A particle in a wavy disc with the harmonic 5

A hard wall follows (1.5ρ cos t, ρ sin t), with ρ = 1 + 0.1 cos 5t. Bound the lowest eigenvalue λ of the continuum −∇² inside.

Bounds, including those on the sums u and v, are rounded outwards (lower ones down, upper ones up). Percentages come from the printed bounds.

The area is 1.5075π, so Faber–Krahn gives λ ≥ 3.836. In polar coordinates, these two sums solve −∇²ψ = k²ψ exactly, for k = 2.03 and 2.14:

u = J₀(2.03r) + 0.05 J₁(2.03r) cos θ + 0.57 J₂(2.03r) cos 2θ − 0.52 J₃(2.03r) cos 3θ + 0.03 J₄(2.03r) cos 4θ + 5.7 J₅(2.03r) cos 5θ
v = J₀(2.14r) + 0.06 J₁(2.14r) cos θ + 0.5 J₂(2.14r) cos 2θ − 0.48 J₃(2.14r) cos 3θ + 0.01 J₄(2.14r) cos 4θ + 4 J₅(2.14r) cos 5θ

Along the part of the wall that symmetry doesn't repeat, with each term rounded to three decimals and left out if that gives zero:

t | r, θ | u on the wall | v on the wall
0° | 1.650, 0.0° | −0.355 + 0.010 + 0.270 − 0.190 + 0.005 + 0.386 = 0.126 | −0.384 + 0.007 + 0.227 − 0.188 + 0.002 + 0.333 = −0.003
15° | 1.510, 10.1° | −0.281 + 0.015 + 0.260 − 0.144 + 0.003 + 0.170 = 0.023 | −0.328 + 0.015 + 0.226 − 0.144 + 0.001 + 0.148 = −0.082
30° | 1.271, 21.1° | −0.088 + 0.022 + 0.193 − 0.054 − 0.034 = 0.039 | −0.152 + 0.024 + 0.175 − 0.056 − 0.030 = −0.039
45° | 1.185, 33.7° | 0.022 + 0.095 + 0.020 − 0.001 − 0.092 = 0.044 | −0.066 + 0.024 + 0.087 + 0.021 − 0.001 − 0.081 = −0.016
60° | 1.203, 49.1° | −0.019 + 0.017 − 0.036 + 0.090 − 0.002 − 0.041 = 0.009 | −0.085 + 0.019 − 0.033 + 0.093 − 0.001 − 0.037 = −0.044
75° | 1.142, 68.1° | 0.046 + 0.010 − 0.172 + 0.087 + 0.075 = 0.046 | −0.020 + 0.011 − 0.158 + 0.090 + 0.066 = −0.011
90° | 1.000, 90.0° | 0.207 − 0.205 + 0.001 = 0.003 | 0.144 − 0.191 = −0.047
105° | 0.940, 111.9° | 0.276 − 0.011 − 0.137 − 0.054 − 0.030 = 0.044 | 0.217 − 0.013 − 0.128 − 0.057 − 0.027 = −0.008
120° | 1.088, 130.9° | 0.105 − 0.018 − 0.032 − 0.072 − 0.001 + 0.026 = 0.008 | 0.040 − 0.021 − 0.030 − 0.075 − 0.001 + 0.023 = −0.064
135° | 1.365, 146.3° | −0.173 − 0.017 + 0.104 − 0.027 − 0.002 + 0.171 = 0.056 | −0.232 − 0.018 + 0.093 − 0.027 − 0.001 + 0.151 = −0.034
150° | 1.512, 158.9° | −0.283 − 0.015 + 0.206 + 0.075 + 0.071 = 0.054 | −0.330 − 0.014 + 0.179 + 0.076 + 0.062 = −0.027
165° | 1.434, 169.9° | −0.228 − 0.018 + 0.259 + 0.131 + 0.003 − 0.137 = 0.010 | −0.282 − 0.019 + 0.228 + 0.133 + 0.001 − 0.120 = −0.059
180° | 1.350, 180.0° | −0.160 − 0.021 + 0.270 + 0.136 + 0.003 − 0.167 = 0.061 | −0.220 − 0.023 + 0.241 + 0.139 + 0.001 − 0.147 = −0.009

A fine grid with a bound on the second derivative proves u ≥ 0.0025 and v ≤ −0.0017 on the whole wall. As v(0) = 1, a nodal domain of v lies inside, so λ ≤ 2.14² = 4.5796. If u were negative somewhere inside, that nodal domain would have the level 2.03², and so by Faber–Krahn an area of at least 1.403π. For r ≤ 0.35, |Jₘ(x)| ≤ (x/2)ᵐ/m! gives u ≥ J₀(0.7105) − 0.058 > 0. The remaining area 1.385π is too small. So u is positive, and by Barta λ ≥ 2.03² = 4.1209. Linear programs for the coefficients, which must leave a margin for the gaps in the grid, give:

highest order | lower | upper | gap/upper | time
0 | 2.12 | 6.58 | 68% | 0.2 s
1 | 2.31 | 5.83 | 60% | 0.3 s
2 | 3.43 | 5.14 | 33% | 0.2 s
4 | 3.52 | 4.99 | 29% | 0.3 s
7 | 4.14 | 4.52 | 8.4% | 0.5 s
11 | 4.25 | 4.41 | 3.6% | 1.1 s
17 | 4.294 | 4.366 | 1.6% | 1.4 s

The best lower bound, 4.294, beats Faber–Krahn by 12%.